²²Ne in the d5/2–s1/2–d3/2 shell model with a quadrupole force, spin 2

²²Ne is modelled as two protons and four neutrons outside an inert ¹⁶O core, in the finite basis of the orbits 0d5/2, 1s1/2 and 0d3/2 at ε = 0, 0.9 and 5.1 MeV. They interact only through the force −0.4 MeV·(r₁r₂/b²)² P₂(cos θ₁₂) between distinct nucleons, for oscillator orbitals of length b. Bound E, the lowest of the 777 levels with spin I = 2.

Bounds are rounded outwards (lower ones down, upper ones up). Gaps come from the printed numbers, and each set of other percentages is rounded to sum to 100%, counting any unlisted rest.

Diagonal elements of the interaction V, in MeV:
d5/2–d5/2, J = 0…5: −1.12, −0.74, −0.11, 0.46, 0.56, −0.40
d5/2–s1/2, J = 2, 3: 0.16, −0.80 (T = 0) and −0.16, 0.80 (T = 1)
d5/2–d3/2, J = 1…4: −0.87, 0.30, 0.43, −0.40 (T = 0) and −0.70, −0.08, 0.80, −0.16 (T = 1)
s1/2–s1/2, J = 0, 1: 0, 0
s1/2–d3/2, J = 1, 2: −0.80, −0.16 (T = 0) and 0.80, 0.16 (T = 1)
d3/2–d3/2, J = 0…3: −0.98, −0.20, 0.59, −0.20
Between J = 0 pairs in d5/2, s1/2, d3/2, V ≈ [−1.12, −1.39, −0.34; −1.39, 0, −1.13; −0.34, −1.13, −0.98].

Average over all determinants of protons (d5/2)², neutrons (d5/2)⁴. Pair counts times means of the unrounded V, isospin 0 then 1, are (14/3)·(−0.160) + (31/3)·0.224 for d5/2–d5/2. With Σε = 0, this centroid, taken without regard to spin, is 1.57.

H is the sum over 15 pairs of V + (ε₁ + ε₂)/5, whose lowest eigenvalues, with their (J, T), are at least −2.201 (0, 1), −2.070 (1, 0), −1.621 (3, 0) and −1.364 (2, 1). So E ≥ 15·(−2.201) ≥ −33.02. By Yang's bound one pair state holds at most 6·20/(2·24) = 5/2 pairs, so filling the multiplets gives E ≥ (15/2)·(−2.201) + (15/2)·(−2.070) ≥ −32.04.

Minimizing ⟨H⟩ over two-body density matrices that obey necessary conditions gives a lower bound. Coupled to good angular momentum, the matrix has 63 entries, with ⟨I²⟩ = 6 (which fixes the spin only on average) and ⟨T²⟩ ≥ 2. D, Q and G require ⟨O†O⟩ ≥ 0 for O = aa, a†a† and a†a, and T1 and T2 require ⟨O†O + OO†⟩ ≥ 0 for a†a†a† and a†a†a, in blocks labelled by the rank and isospin of O. Where a row's optimum clearly violates a block not yet imposed, one is named. The last row gives up isospin averaging, to fix exactly Z = 2 valence protons.
conditions | blocks, largest size | E ≥ | gap | violated eigenvalue | time
D | 10, 5 | −23.06 | 148% | G(1, 0): −1.8 | 20 ms
DQ | 20, 5 | −23.06 | 148% | G(1, 0): −1.8 | 40 ms
DG | 22, 8 | −11.23 | 29% | T2(5/2, 1/2): −0.14 | 40 ms
DQG | 32, 8 | −11.23 | 29% | T2(5/2, 1/2): −0.14 | 50 ms
+T1 | 45, 22 | −11.22 | 29% | T2(5/2, 1/2): −0.13 | 0.1 s
+T2 | 60, 66 | −9.56 | 12% | – | 0.6 s
+sharp Z | 64, 130 | −8.81 | 4.5% | – | 13 s
From above, diagonalization (3,456 states, 80 ms) gives −8.36. So −8.81 ≤ E ≤ −8.36 MeV, with the lower bound from the +sharp Z row, whose own certificate isn't printed. Gaps to that upper bound are shares of 9.93 MeV, the trial state's gain below the centroid.

In the trial state, the DQG certificate's squares make up its gap of 2.87 MeV (G 62%, D 38%). Of its 12 G blocks, these matter most. Listed, from unrounded values, are the lowest eigenvalue at the DQ optimum, the MeV lost if the block is dropped, its squares' value in the trial state, and the main transitions in its leading square.
block | eigenvalue | loss | value | transitions
(1, 0) | −1.84 | 1.4 | 0.32 | 53% d3/2→d5/2, 33% d3/2→d3/2, 8% s1/2→s1/2
(1, 1) | −0.51 | 0.81 | 0.75 | 57% d3/2→d5/2, 18% s1/2→s1/2, 15% d5/2→d5/2
(3, 0) | −0.90 | 0.41 | 0.38 | 27% d3/2→d5/2, 25% d5/2→d5/2, 23% d5/2→s1/2
(2, 0) | −0.90 | 0.14 | 0.31 | 81% d3/2→d5/2, 15% d5/2→d5/2

The orbits' occupations (uncertified), and the number of pairs in the fullest J = 0 isotriplet:
optimum | d5/2 | s1/2 | d3/2 | pairs
DQ | 3.71 | 1.86 | 0.43 | 10.00
DQG | 4.20 | 1.43 | 0.37 | 1.58
+T1 | 4.23 | 1.38 | 0.39 | 1.71
+T2 | 4.52 | 1.08 | 0.40 | 1.11
diagonalization | 4.43 | 1.18 | 0.39 | 1.10

The lowest level of each of these spins, with the same H, has these two lower bounds and upper bound:
I | DQG | +T2, proton number fixed exactly | E ≤
0 | −11.69 | −9.45 | −9.21
2 | −11.23 | −8.81 | −8.36
4 | −9.85 | −7.14 | −6.39
6 | −7.56 | −4.34 | −3.37
8 | −4.20 | −0.04 | 0.70
10 | 0.53 | 6.44 | 6.45
Above the I = 0 level, I = 2 lies at 0.40 to 1.09, I = 4 lies at 2.07 to 3.06 and I = 6 lies at 4.87 to 6.08 MeV, and I = 8 and 10 lie above it too.